Elementary eigenfunctions of an electron and the charges 11 and −5 at E = −2

An electron in ℝ³ has H = −½Δ − 11/r_A + 5/r_B in atomic units, with A and B fixed R apart. In ξ = (r_A+r_B)/R and η = (r_B−r_A)/R, some eigenfunctions are an exponential times a polynomial. At which distances does that happen for axial angular momentum 1 and energy −2? Which levels are these, and what bounds follow at other R?

Bounds are rounded outwards (lower ones down, upper ones up). Slacks come from the printed bounds.

Put p = R and ψ = (x+iy)f(ξ)g(η), with AB along z. Then 2r_Ar_B(H + 2) acts on fg as X + Y, where
X = −(ξ²−1)∂² − 4ξ∂ + p²(ξ²−1) − 6pξ and Y = −(1−η²)∂² + 4η∂ + p²(1−η²) − 16pη,
the last coefficients being R times the charges' sum 6 and difference 16. A solution needs Xf = αf and Yg = −αg. With s = ξ − 1, X acts as follows on the powers of s that multiply e^(−ps):
1 → −2p − 2ps,
s → −4 + (2p − 4)s.
So it keeps polynomials of degree 1. In w = −η − 1, −Y has the same form, and keeps those of degree 6:
1 → −12p − 12pw,
w → −4 + (−8p − 4)w − 10pw²,
w² → −12w + (−4p − 10)w² − 8pw³,
w³ → −24w² − 18w³ − 6pw⁴,
w⁴ → −40w³ + (4p − 28)w⁴ − 4pw⁵,
w⁵ → −60w⁴ + (8p − 40)w⁵ − 2pw⁶,
w⁶ → −84w⁵ + (12p − 54)w⁶.

The leading minors of α minus the first tridiagonal matrix are
α + 2p,
α² + 4α − 4p².
The leading minors of α minus the second tridiagonal matrix begin
α + 12p,
α² + 20pα + 4α + 96p²,
α³ + 24pα² + 14α² + 176p²α + 96pα + 40α + 384p³ − 480p²,
α⁴ + 24pα³ + 32α³ + 176p²α² + 336pα² + 292α² + 384p³α − 1152p²α + 960pα + 720α − 11520p³ − 8640p².
Eliminating α, the two determinants share a root, for p ≠ 0, exactly when 3969p¹⁰ − 1429857p⁸ + 138884779p⁶ − 2052176643p⁴ + 7309350576p² − 1778293440 = 0. That has 5 positive roots. The zeros of f on ξ > 1 and of g on |η| < 1 then say which level it is, by Sturm's theorem, and it is named after its united-atom limit.

p ≈ 0.5121, R₀ in [0.51211, 0.51212], α ≈ −4.25: f ≈ (ξ+0.24)e^(−pξ) has no node and g ≈ (η+19.85)(η+13.12)(η+8.46)(η+5.05)(η+2.58)(η−0.48)e^(pη) has one node, so this is 3dπ.
p ≈ 2.232, R₀ in [2.2324, 2.2325], α ≈ 2.89: f ≈ (ξ−1.54)e^(−pξ) has one node and g ≈ (η+4.91)(η+3.39)(η+2.37)(η+1.65)(η+1.20)(η−0.78)e^(pη) has one node, so this is 4dπ.
p ≈ 3.433, R₀ in [3.4331, 3.4332], α ≈ −9.15: f ≈ (ξ+0.75)e^(−pξ) has no node and g ≈ (η+3.12)(η+2.17)(η+1.55)(η+1.17)(η−0.59)(η−0.89)e^(pη) has 2 nodes, so this is 4fπ.
p ≈ 12.35, R₀ in [12.346, 12.347], α ≈ 22.77: f ≈ (ξ−1.08)e^(−pξ) has one node and g ≈ (η+1.49)(η+1.26)(η+1.12)(η+1.03)(η−0.84)(η−0.96)e^(pη) has 2 nodes, so this is 5fπ.
p ≈ 13.81, R₀ in [13.812, 13.813], α ≈ −29.70: f ≈ (ξ+0.93)e^(−pξ) has no node and g ≈ (η+1.32)(η+1.14)(η+1.04)(η−0.76)(η−0.90)(η−0.97)e^(pη) has 3 nodes, so this is 5gπ.

By the virial theorem the product RE falls along a level as R grows. So (−2)R₀/R is a lower bound at every R < R₀, and an upper bound at every R > R₀. Here it is beside enclosures from long Laguerre and Legendre series with proved tails, the slack being its distance from their nearer end:
level | R | bound | enclosure | slack/(−E)
3dπ | 0.5 | E ≥ −2.049 | [−1.996, −1.995] | 2.7%
3dπ | 0.55 | E ≤ −1.862 | [−2.016, −2.015] | 7.6%
4dπ | 2.1 | E ≥ −2.127 | [−1.935, −1.934] | 9.9%
4dπ | 2.4 | E ≤ −1.860 | [−2.079, −2.078] | 10%
4fπ | 3.2 | E ≥ −2.146 | [−1.882, −1.881] | 14%
4fπ | 3.5 | E ≤ −1.961 | [−2.033, −2.032] | 3.5%
5fπ | 12 | E ≥ −2.058 | [−1.988, −1.987] | 3.5%
5fπ | 13 | E ≤ −1.899 | [−2.022, −2.021] | 6.0%
5gπ | 13 | E ≥ −2.126 | [−1.970, −1.969] | 7.9%
5gπ | 15 | E ≤ −1.841 | [−2.038, −2.037] | 9.6%